Blume–Emery–Griffiths model on the Shastry–Sutherland lattice, with J₁, J₂, J₄, K₁, h and D

The infinite Shastry–Sutherland lattice has sites (1,−2), (−2,−1), (2,1), (−1,2), repeated with periods (6,0) and (0,6), with metric R² = x² + y². Each site has a spin S = 0 or ±1, and H = Σ J SᵢSⱼ + Σ K Sᵢ²Sⱼ² + Σ D Sᵢ² − Σ h Sᵢ, counting each pair once, with couplings labelled by symmetry class.

class | R² | example | pairs per site
1 | 8 | (4,−1) to (2,1) | 1/2
2 | 10 | (2,1) to (−1,2) | 2
4 | 32 | (1,−2) to (5,2) | 1/2

Bound the ground-state energy per site, E₀, for (J₁, J₂, J₄, K₁, h, D) = (12, 2, 2, 11, 4, 4), (5, −1, −5, 3, 3, 1), (8, 1, −1, −3, 1, 1), (12, 5, 1, 8, 1, 3), (8, 3, 2, 8, 8, 1), (4, 2, 1, 1, 9, 1) and (6, 2, 1, 3, 3, 2).

With spatial averages M = ⟨S⟩, Q = ⟨S²⟩, C = ⟨SᵢSⱼ⟩ and X = ⟨Sᵢ²Sⱼ²⟩, the energy per site is E = (1/2)J₁C₁ + 2J₂C₂ + (1/2)J₄C₄ + (1/2)K₁X₁ − hM + DQ. An inequality that holds in every state of a small cluster can be averaged over all the cluster's symmetry images. That makes it a linear constraint on these moments in any configuration, periodic or not. Below, a, b, c, … are the values on a cluster's sites, in order, and brackets give the classes of their pairs. Each step adds a constraint that the last optimum violates, and minimizes E again. The steps were picked from a wider search, with the final certificate known.

For (12, 2, 2, 11, 4, 4), E = −4M + 4Q + 6C₁ + 4C₂ + C₄ + (11/2)X₁. Term by term, E ≥ −15 at the moments (M, Q, C₁, C₂, C₄, X₁) = (1, 0, −1, −1, −1, 0).
On the site a (2,1), the integer N = a has ⟨N⟩ = M and ⟨N²⟩ = Q, so N(N−1) ≥ 0 gives L₁ = −M + Q ≥ 0. It was −1 at the last optimum; now linear programming gives E ≥ −11 at (1, 1, −1, −1, −1, 0).
On (2,1), (−1,2) [in class 2], (a+b)(a+b−1) ≥ 0 gives L₂ = −M + Q + C₂ ≥ 0. It was −1; now E ≥ −7 at (1, 1, −1, 0, −1, 0).
On (1,−2), (5,2) [in class 4], (a+b)(a+b−1) ≥ 0 gives L₃ = −M + Q + C₄ ≥ 0. It was −1, but (0, 1, −1, −1, −1, 0) still reaches −7.
On (4,−1), (2,1) [in class 1], ab + a²b² ≥ 0 in all 3² states, so L₄ = C₁ + X₁ ≥ 0. It was −1; now E ≥ −3/2 at (0, 1, −1, −1, −1, 1).
On the triangle a (2,1), b (−1,2), c (1,4) [bc in class 1; ab, ac in 2], (a+b+c)(a+b+c−1) ≥ 0 gives L₅ = −3M + 3Q + 2C₁ + 4C₂ ≥ 0. It was −3; now E ≥ 0 at (1, 1, 0, 0, 0, 0).
The certificate is E = L₃ + 4L₄ + L₅ + (3/2)X₁, in which no term is negative. From above, a search of periodic cells suggests S = 0 everywhere. Per cell SᵢSⱼ sums to 0 over 2, 0 over 8 and 0 over 2 pairs, and the moments are (0, 0, 0, 0, 0, 0), so E₀ = 0.
Relative to the ordering energy (a uniformly random configuration’s energy minus this one’s), 46/9, the gap went 293%, 215%, 137%, 137%, 29%, 0, and dropping one constraint reopens it to 20% (L₃), 78% (L₄) or 29% (L₅). In this structure (1,4) and its periodic copies can each change at no cost, and no two share a term, so the residual entropy is at least (1/4) ln 2 per site.

For (5, −1, −5, 3, 3, 1), E = −3M + Q + (5/2)C₁ − 2C₂ − (5/2)C₄ + (3/2)X₁. With L₁ to L₅, E ≥ −15/2 at (1, 1, −1, 1, 1, 1).
On the sites of L₄, (a+b)(a+b−1) ≥ 0 gives L₆ = −M + Q + C₁ ≥ 0. It was −1; now E ≥ −13/2 at (1, 1, 0, 1, 1, 0).
On the sites of L₄, (a+b−1)(a+b−2) ≥ 0 gives L₇ = 1 − 3M + Q + C₁ ≥ 0. It was −1; now E ≥ −11/2 at (2/3, 1, 0, 1, 1, 0).
On the sites of L₄, −a² − b² + a²b² ≥ −1 in all 3² states, so L₈ = 1 − 2Q + X₁ ≥ 0. It was −1, but (1/2, 1/2, 0, 1, 1, 0) still reaches −11/2.
On the sites of L₃, (a−b)(a−b−1) ≥ 0 gives L₉ = Q − C₄ ≥ 0. It was −1/2; now E ≥ −19/4 at (1/2, 1, −1/2, 1, 1, 1).
On the sites of L₄, −a − b + a² + b² + ab − a²b² ≥ 0 in all 3² states, so L₁₀ = −2M + 2Q + C₁ − X₁ ≥ 0. It was −1/2; now E ≥ −9/2 at (0, 1, −1, 1, 1, 1).
On the sites of L₅, (b+c−a)(b+c−a−1) ≥ 0 gives L₁₁ = −M + 3Q + 2C₁ − 4C₂ ≥ 0. It was −3; now E ≥ −3 at (0, 1, −1, 1/4, 1, 1).
On the sites of L₅, (2b+2c−a)(2b+2c−a−1) ≥ 0 gives L₁₂ = −3M + 9Q + 8C₁ − 8C₂ ≥ 0. It was −1; now E ≥ −41/14 at (1/7, 1, −5/7, 5/14, 1, 1).
On the sites of L₅, b² + c² − ab − ac + bc − b²c² ≥ 0 in all 3³ states, so L₁₃ = 2Q + C₁ − 2C₂ − X₁ ≥ 0. It was −3/7; now E ≥ −23/8 at (1/4, 3/4, −1/2, 1/4, 3/4, 1/2).
The certificate is E + 23/8 = (3/8)L₆ + (23/8)L₈ + (5/2)L₉ + (9/8)L₁₀ + (3/8)L₁₁ + (1/4)L₁₃. Take S = −1 at (2,−5), (−5,−2), (1,−2), (−2,−1), (2,1), (−1,2), (5,2), (−2,5); S = 0 at (1,−8), (−4,−5), (5,−4), (−8,−1), (8,1), (−5,4), (4,5), (−1,8); otherwise S = +1, with periods (12,12), (12,−12) (32-site cell). Per cell SᵢSⱼ sums to −8 over 16, 16 over 64 and 12 over 16 pairs, which matches the optimum, so E₀ = −23/8.
Relative to the ordering energy, 4/3 + 23/8 = 101/24, the gap went 110%, 86%, 62%, 62%, 45%, 39%, 3.0%, 1.3%, 0, and dropping one constraint reopens it to 43% (L₈), 27% (L₉), 8.9% (L₁₀), 6.4% (L₁₁) or 1.3% (L₁₃). Dropping just L₆ costs nothing. For general couplings the multipliers are (6J₁ + 12J₂ + J₄ + 2K₁ − 6h + 2D)/8 on L₆, (2J₁ − 4J₂ − 3J₄ − 2K₁ + 2h − 6D)/8 on L₈, −J₄/2 on L₉, (6h − 2J₁ − 4J₂ − J₄ − 2K₁ − 2D)/8 on L₁₀, (J₄ + 2K₁ + 2h + 2D − 2J₁ − 4J₂)/8 on L₁₁ and (2J₁ − J₄ − 2K₁ − 2h − 2D)/4 on L₁₃. Varying h alone, the proof holds for 3/2 ≤ h ≤ 7/2. Below 3/2 the structure is beaten by S = −1 where y ≡ 0, 3 mod 4; otherwise S = +1 (8-site cell), with moments (0, 1, −1, 0, 1, 1). Above 7/2 it is beaten by S = +1 everywhere, with moments (1, 1, 1, 1, 1, 1).

For (8, 1, −1, −3, 1, 1), E = −M + Q + 4C₁ + 2C₂ − (1/2)C₄ − (3/2)X₁. With L₁ to L₁₃, E ≥ −6 at (−1, 1, −1, −1, 1, 1).
On the sites of L₅, (a+3b+3c)(a+3b+3c−1) ≥ 0 gives L₁₄ = −7M + 19Q + 18C₁ + 12C₂ ≥ 0. It was −4; now E ≥ −16/3 at (−1, 1, −1, −2/3, 1, 1).
On the sites of L₄, (a+b)(a+b+1) ≥ 0 gives L₁₅ = M + Q + C₁ ≥ 0. It was −1; now E ≥ −31/6 at (0, 1, −1, −1/12, 1, 1).
On the sites of L₅, b² + c² + ab + ac + bc − b²c² ≥ 0 in all 3³ states, so L₁₆ = 2Q + C₁ + 2C₂ − X₁ ≥ 0. It was −1/6; now E ≥ −5 at (0, 1, −1, 0, 1, 1).
The certificate is E + 5 = L₆ + L₁₆ + 2(1 − Q) + 2(1 + C₁) + (1/2)(1 − C₄) + (1/2)(1 − X₁). Take S = −1 where y ≡ 0, 3 mod 4; otherwise S = +1 (8-site cell). Per cell SᵢSⱼ sums to −4 over 4, 0 over 16 and 4 over 4 pairs, which matches the optimum, so E₀ = −5.
Relative to the ordering energy, 5, the gap went 20%, 6.7%, 3.3%, 0, and dropping one constraint reopens it to 3.3% (L₁₆). Dropping just L₆ costs nothing. As M = −L₆ − (1 − Q) + (1 + C₁), any configuration within ε of E₀ has −ε ≤ M ≤ (1/2)ε.

For (12, 5, 1, 8, 1, 3), E = −M + 3Q + 6C₁ + 10C₂ + (1/2)C₄ + 4X₁. With L₁ to L₁₆, E ≥ −11/3 at (−1/6, 1/2, 0, −1/2, −2/3, 0).
On the sites of L₅, (a+b+c)(a+b+c+1) ≥ 0 gives L₁₇ = 3M + 3Q + 2C₁ + 4C₂ ≥ 0. It was −1; now E ≥ −5/2 at (0, 1/2, 0, −3/8, −1/2, 0).
On the sites of L₅, 2a² + 2ab + 2ac + bc + b²c² ≥ 0 in all 3³ states, so L₁₈ = 2Q + C₁ + 4C₂ + X₁ ≥ 0. It was −1/2; now E ≥ −7/3 at (0, 2/3, −1/3, −1/3, −2/3, 1/3).
On the rhombus a (1,−2), b (4,−1), c (2,1), d (5,2) [bc in 1; ab, ac, bd, cd in 2; ad in 4], N = a+2b+2c+d has ⟨N⟩ = 6M and ⟨N²⟩ = 10Q + 8C₁ + 16C₂ + 2C₄, so N(N−1) ≥ 0 gives L₁₉ = −3M + 5Q + 4C₁ + 8C₂ + C₄ ≥ 0. It was −4/3; now E ≥ −5/3 at (0, 2/3, −1/3, −1/3, 2/3, 1/3).
The certificate is E + 5/3 = (5/3)L₄ + (5/3)L₈ + (2/9)L₉ + (7/18)L₁₇ + (2/3)L₁₈ + (13/18)L₁₉. Take S = −1 where y ≡ 1, 5 mod 9; S = +1 for 2, 7; otherwise S = 0 (12-site cell). Per cell SᵢSⱼ sums to −2 over 6, −8 over 24 and 4 over 6 pairs, which matches the optimum, so E₀ = −5/3.
Relative to the ordering energy, 34/9 + 5/3 = 49/9, the gap went 37%, 15%, 12%, 0, and dropping one constraint reopens it to 13% (L₄), 17% (L₈), 3.1% (L₁₇), 6.1% (L₁₈) or 12% (L₁₉). Dropping just L₉ costs nothing. The simpler choice of S = −1 where y ≡ 1, 8 mod 12; S = +1 for 2, 7, 11; otherwise S = 0 (8-site cell) has moments (1/8, 5/8, −1/4, −1/4, 1/4, 1/4), so the certificate's nonzero terms are L₉ = 3/8, L₁₇ = 3/4 and L₁₈ = 1/4, and it lies (2/9)·(3/8) + (7/18)·(3/4) + (2/3)·(1/4) = 13/24 above the lower bound.

For (8, 3, 2, 8, 8, 1), E = −8M + Q + 4C₁ + 6C₂ + C₄ + 4X₁. With L₁ to L₁₉, E ≥ −7/2 at (1/2, 1/2, 0, 0, 0, 0).
On the sites of L₅, −a − b − c + ab + ac + bc + b²c² ≥ −1 in all 3³ states, so L₂₀ = 1 − 3M + C₁ + 2C₂ + X₁ ≥ 0. It was −1/2; now E ≥ −13/5 at (1/5, 1/2, 0, −1/5, −3/10, 0).
On the sites of L₁₉, N = a+b+c+d has ⟨N⟩ = 4M and ⟨N²⟩ = 4Q + 2C₁ + 8C₂ + 2C₄, so (N−1)(N−2) ≥ 0 gives L₂₁ = 1 − 6M + 2Q + C₁ + 4C₂ + C₄ ≥ 0. It was −3/10; now E ≥ −7/3 at (1/6, 1/2, 0, −1/4, 0, 0).
On the sites of L₁₉, N = a+b+c+d has ⟨N⟩ = 4M and ⟨N²⟩ = 4Q + 2C₁ + 8C₂ + 2C₄, so N(N−1) ≥ 0 gives L₂₂ = −2M + 2Q + C₁ + 4C₂ + C₄ ≥ 0. It was −1/3; now E ≥ −9/4 at (1/4, 1/2, 0, −1/8, 0, 0).
The certificate is E + 9/4 = 2L₄ + (1/2)L₈ + L₂₀ + (3/4)L₂₁ + (1/4)L₂₂ + (1/2)X₁. Take S = −1 where y ≡ 4 mod 12; S = +1 for 1, 5, 8; otherwise S = 0 (8-site cell). Per cell SᵢSⱼ sums to 0 over 4, −2 over 16 and 0 over 4 pairs, which matches the optimum, so E₀ = −9/4.
Relative to the ordering energy, 22/9 + 9/4 = 169/36, the gap went 27%, 7.5%, 1.8%, 0, and dropping one constraint reopens it to 11% (L₄), 7.5% (L₈), 3.6% (L₂₀), 3.2% (L₂₁) or 1.8% (L₂₂). For general couplings the multipliers are (J₁ − 2J₂ + J₄)/2 on L₄, (J₄ − D)/2 on L₈, J₂ − J₄ on L₂₀, (2J₄ + h − 3J₂)/4 on L₂₁, (3J₂ − h)/4 on L₂₂ and (K₁ + D − J₁)/2 on X₁. Varying h alone, the proof holds for 5 ≤ h ≤ 9. Below 5 the structure is beaten by S = −1 where y ≡ 4, 11 mod 18; S = +1 for 1, 5, 10, 14; otherwise S = 0 (12-site cell), with moments (1/6, 1/2, 0, −1/4, 1/3, 0). Above 9 it is beaten by S = +1 where y ≡ 1 mod 3; otherwise S = 0 (4-site cell), with moments (1/2, 1/2, 0, 1/4, 0, 0).

For (4, 2, 1, 1, 9, 1), E = −9M + Q + 2C₁ + 4C₂ + (1/2)C₄ + (1/2)X₁. With L₁ to L₂₂, E ≥ −4 at (1, 1, 1, 1/4, 1, 1).
On the sites of L₂, (a+b−1)(a+b−2) ≥ 0 gives L₂₃ = 1 − 3M + Q + C₂ ≥ 0. It was −3/4; now E ≥ −29/8 at (5/8, 1, 1/4, −1/8, 1, 1).
On the sites of L₂, −a − b + ab ≥ −1 in all 3² states, so L₂₄ = 1 − 2M + C₂ ≥ 0. It was −3/8; now E ≥ −33/10 at (3/5, 3/5, 1/5, 1/5, 2/5, 1/5).
On the rhombus a (1,−2), b (4,−1), c (2,1), d (5,2), add these lines, whose means follow the arrows:
  −3(a + d) − 4(b + c) → −14M
  2bc → 2C₁
  2(ab + ac + bd + cd) → 8C₂
  ad → C₄
  2b²c² → 2X₁
Over 3⁴ states the least sum is −5, so L₂₅ = 5 − 14M + 2C₁ + 8C₂ + C₄ + 2X₁ ≥ 0. It was −3/5; now E ≥ −3 at (7/10, 7/10, 2/5, 2/5, 0, 2/5).
The certificate is E + 3 = (1/2)L₈ + L₁₀ + (1/2)L₂₅. Take S = −1 where x − y ≡ 2 mod 3; otherwise S = +1 (4-site cell). Per cell SᵢSⱼ sums to 0 over 2, 0 over 8 and 0 over 2 pairs, and the moments are (1/2, 1, 0, 0, 0, 1), so E₀ = −3.
Relative to the ordering energy, 8/9 + 3 = 35/9, the gap went 26%, 16%, 7.7%, 0, and dropping one constraint reopens it to 6.4% (L₈), 13% (L₁₀) or 7.7% (L₂₅).

For (6, 2, 1, 3, 3, 2), E = −3M + 2Q + 3C₁ + 4C₂ + (1/2)C₄ + (3/2)X₁. With L₁ to L₂₅, E ≥ −1/2 at (1/4, 3/4, −1/2, −1/8, 0, 1/2).
On the sites of L₂₅, add:
  −3(a + d) − 5(b + c) → −16M
  3(b² + c²) + a² + d² → 8Q
  7bc → 7C₁
  4(ab + ac + bd + cd) → 16C₂
  2ad → 2C₄
  b²c² → X₁
Over 3⁴ states the least sum is −2, so L₂₆ = 2 − 16M + 8Q + 7C₁ + 16C₂ + 2C₄ + X₁ ≥ 0. It was −1; now E ≥ −3/8 at (1/8, 5/8, −1/4, −1/4, 1/4, 1/4).
The certificate is E + 3/8 = (5/4)L₄ + (1/8)L₅ + (1/8)L₈ + (1/8)L₁₉ + (1/8)L₂₂ + (1/8)L₂₆. Take S = −1 where y ≡ 1, 8 mod 12; S = +1 for 2, 7, 11; otherwise S = 0 (8-site cell). Per cell SᵢSⱼ sums to −1 over 4, −4 over 16 and 1 over 4 pairs, which matches the optimum, so E₀ = −3/8.
Relative to the ordering energy, 2 + 3/8 = 19/8, the gap went 5.3%, 0, and dropping one constraint reopens it to 19% (L₄), 0.40% (L₅), 1.1% (L₈), 1.8% (L₁₉), 1.1% (L₂₂) or 5.3% (L₂₆). The simpler choice of S = −1 where x ≡ 5 mod 6; S = 0 for 2; otherwise S = +1 (4-site cell) has moments (1/4, 3/4, −1/2, 0, −1/2, 1/2), so the certificate's nonzero terms are L₅ = 1/2 and L₁₉ = 1/2, and it lies (1/8)·(1/2) + (1/8)·(1/2) = 1/8 above the lower bound.

The searches whose results were kept took 0.4 s.